Bounds on the magnetization curve of the spin-1/2 Heisenberg antiferromagnet on the stacked Cairo pentagonal lattice, J = (1, 1, 1, 1)

Spins 1/2 sit on the infinite stacked Cairo pentagonal lattice (identical layers directly above each other). Its 3D cell has six sites (A1, A2, B1 to B4), and B2(0,−1,0) is B2 shifted by (0,−1,0) cells. Each cell's 16 bonds form four symmetry classes:
class 1, J₁ = 1: A1–B1, A1–B2(0,−1,0), A1–B3, A1–B4, A2–B1(1,0,0), A2–B2, A2–B3, A2–B4(1,1,0) (in a layer, making sheets)
class 2, J₂ = 1: B1–B2, B3–B4(1,0,0) (in a layer, making dimers)
class 3, J₃ = 1: A1–A1(0,0,1), A2–A2(0,0,1) (between layers, making chains)
class 4, J₄ = 1: B1–B1(0,0,1), B2–B2(0,0,1), B3–B3(0,0,1), B4–B4(0,0,1) (between layers, making chains)
H = Σ J Sᵢ·Sⱼ − h Σ Sᶻᵢ counts each bond once, with ħ = 1. Bound the ground-state energy per site e at every h ≥ 0, and the field h* at which all spins become polarized.

Decimal bounds and ranges are rounded outwards (lower ends down, upper ends up), the cone's coefficient of sin²θ up and its highest h down. Gaps come from the rounded bounds.

Let c₁, c₂, c₃, c₄ be the mean of ⟨S·S⟩ over each class, and m that of ⟨Sᶻ⟩, which by site letter is m = (1/3)m(A) + (2/3)m(B). Then e = (4/3)c₁ + (1/3)c₂ + (1/3)c₃ + (2/3)c₄ − hm. A piece with total spin T has Tᶻ ≤ T, so any rising line under its levels, plotted against T, is an operator inequality in Tᶻ. Averaged over the piece's symmetry copies, it holds for these means in any state. S₁, S₂, … are a piece's spins as listed, and a sum of spins shares its letter with its quantum number.

The bond A1–B1 has levels −3/4, 1/4 at T = 0, 1, so c₁ ≥ max[−3/4, m(A) + m(B) − 3/4].
The bond B1–B2 likewise gives c₂ ≥ max[−3/4, 2m(B) − 3/4].
The bond A1–A1(0,0,1) likewise gives c₃ ≥ max[−3/4, 2m(A) − 3/4].
The bond B1–B1(0,0,1) likewise gives c₄ ≥ max[−3/4, 2m(B) − 3/4].
(a) On the four-arm star {A1, B1, B3, B4, B2(0,−1,0)}, K = S₂+S₃+S₄+S₅ and T = S₁+K give S₁·K = (1/2)T(T+1) − (1/2)K(K+1) − 3/8. Its lowest level for each T is −1, −3/2, 1 at T = 1/2, 3/2, 5/2, and Tᶻ averages to m(A) + 4m(B). So
  4c₁ ≥ max[−3/2, (5/2)m(A) + 10m(B) − 21/4].
(b) On the five-arm star {B1, A1, B2, A2(−1,0,0), B1(0,0,1), B1(0,0,−1)}, K = S₂+…+S₆ and T = S₁+K give S₁·K = (1/2)T(T+1) − (1/2)K(K+1) − 3/8. Its lowest level for each T is −3/4, −5/4, −7/4, 5/4 at T = 0, 1, 2, 3, and Tᶻ averages to 2m(A) + 4m(B). So
  2c₁ + c₂ + 2c₄ ≥ max[−7/4, 6m(A) + 12m(B) − 31/4].
(c) On the six-arm star {A1, B1, B3, B4, A1(0,0,1), A1(0,0,−1), B2(0,−1,0)}, K = S₂+…+S₇ and T = S₁+K give S₁·K = (1/2)T(T+1) − (1/2)K(K+1) − 3/8. Its lowest level for each T is −1, −3/2, −2, 3/2 at T = 1/2, 3/2, 5/2, 7/2, and Tᶻ averages to 3m(A) + 4m(B). So
  4c₁ + 2c₃ ≥ max[−2, (21/2)m(A) + 14m(B) − 43/4].
(d) On the square {A1, B1(0,0,1), B1, A1(0,0,1)} (opposite corners first), K = S₁+S₂, L = S₃+S₄ and T = K+L give K·L = (1/2)T(T+1) − (1/2)L(L+1) − (1/2)K(K+1). Its lowest level for each T is −2, −1, 1 at T = 0, 1, 2, and Tᶻ averages to 2m(A) + 2m(B). So
  2c₁ + c₃ + c₄ ≥ max[−2, 2m(A) + 2m(B) − 2, 4m(A) + 4m(B) − 3].

Minimizing e under these, with c₁ ≤ 1/4, c₂ ≤ 1/4, c₃ ≤ 1/4, c₄ ≤ 1/4, |m(A)| ≤ 1/2 and |m(B)| ≤ 1/2, gives a broken line:
h | optimal c₁, c₂, c₃, c₄ | optimal m(A), m(B) | e ≥
0 to 2 | −3/8, −1/3, −1/4, −1/3 | 1/8, 5/24 | −11/12 − (13/72)h
2 to 4 | −3/8, −1/3, −1/6, −1/3 | 1/6, 5/24 | −8/9 − (7/36)h
4 to 14/3 | −1/4, 0, −1/2, 0 | 1/8, 3/8 | −1/2 − (7/24)h
14/3 to 17/3 | −17/72, 1/18, −19/36, 1/18 | 1/9, 29/72 | −47/108 − (11/36)h
above 17/3 | 1/4, 1/4, 1/4, 1/4 | 1/2, 1/2 | 2/3 − (1/2)h
As e is concave in h, and its slope is at least −1/2, only the corners need proof, each by a positive combination of the inequalities:
  h = 0: e = (1/3)(2c₁ + c₂ + 2c₄) + (1/3)(2c₁ + c₃) ≥ −7/12 − 1/3 = −11/12
  h = 2: e = (2/9)(c₂ − 2m(B)) + (1/9)(c₄ − 2m(B)) + (4/9)c₁ + (1/9)(2c₁ + c₂ + 2c₄) + (1/3)(2c₁ + c₃ + c₄ − 2m(A) − 2m(B)) ≥ −1/6 − 1/12 − 1/6 − 7/36 − 2/3 = −23/18
  h = 4: e = (2/3)(c₁ − m(A) − m(B)) + (1/3)(c₂ − 2m(B)) + (1/3)(c₄ − 2m(B)) + (1/3)(2c₁ + c₃ + c₄ − 2m(A) − 2m(B)) ≥ −1/2 − 1/4 − 1/4 − 2/3 = −5/3
  h = 14/3: e = (10/9)(c₁ − m(A) − m(B)) + (1/3)(c₂ − 2m(B)) + (2/9)(c₃ − 2m(A)) + (2/3)(c₄ − 2m(B)) + (1/9)(2c₁ + c₃) ≥ −5/6 − 1/4 − 1/6 − 1/2 − 1/9 = −67/36
  h = 17/3: e = (28/27)(c₁ − m(A) − m(B)) + (1/3)(c₂ − 2m(B)) + (1/3)(c₃ − 2m(A)) + (2/3)(c₄ − 2m(B)) + (1/27)(8c₁ − 5m(A) − 20m(B)) ≥ −7/9 − 1/4 − 1/4 − 1/2 − 7/18 = −13/6

Trial states give upper bounds. In the cone state the spins have azimuth 0° at A1, 90° at A2, 135° at B1, 315° at B2, 225° at B3, 225° at B4, advancing by 180°, 180° and 180° per cell along the axes, and one polar angle θ. So e ≤ −0.569 sin²θ + (2/3) cos²θ − (1/2)h cos θ, which is least at cos θ ≈ 0.2023 h, up to 1.
State 1 has all spins up: c₁ = 1/4, c₂ = 1/4, c₃ = 1/4, c₄ = 1/4 and m = 1/2, so e ≤ 2/3 − (1/2)h.

The pieces are added one at a time below. Gaps are relative to 0.569, the size of the trial energy at h = 0. The last column is what the inequalities allow once e is at most the trial energy, before that is rounded.
h | e ≥ from bonds | with (a) | with (b) | with (c) | with (d) | e ≤ | gap | m over its saturated value
0 | −2.000 | −1.500 | −1.084 | −0.917 | −0.917 | −0.569 (cone) | 61% | ≤ 0.55
1 | −2.000 | −1.500 | −1.223 | −1.120 | −1.098 | −0.619 (cone) | 84% | ≤ 0.67
2 | −2.000 | −1.500 | −1.362 | −1.322 | −1.278 | −0.771 (cone) | 89% | ≤ 0.77
3 | −2.000 | −1.625 | −1.556 | −1.524 | −1.473 | −1.024 (cone) | 79% | 0.07 to 0.86
4 | −2.000 | −1.750 | −1.750 | −1.727 | −1.667 | −1.378 (cone) | 51% | 0.23 to 0.95
5 | −2.000 | −2.000 | −2.000 | −1.963 | −1.963 | −1.833 (state 1) | 23% | 0.37 to 1.00

Above h = 17/3 the lower bound equals the polarized state's energy, so h* ≤ 17/3. The cone is lower than that state up to h = 4.942. Small tilts εu, with u = 2, 2, −1, −1, −1, −1 on A1, A2, B1, B2, B3, B4 and reversed with each step along the third axis, do better. As Σ(uᵢ − uⱼ)² is 72, 0, 32 and 16 by class, they change a cell's energy by ε²/2 times hΣSᵢuᵢ² − ΣJSᵢSⱼ(uᵢ − uⱼ)² = 6h − 30, which is negative for h < 5. So 5.000 ≤ h* ≤ 5.667.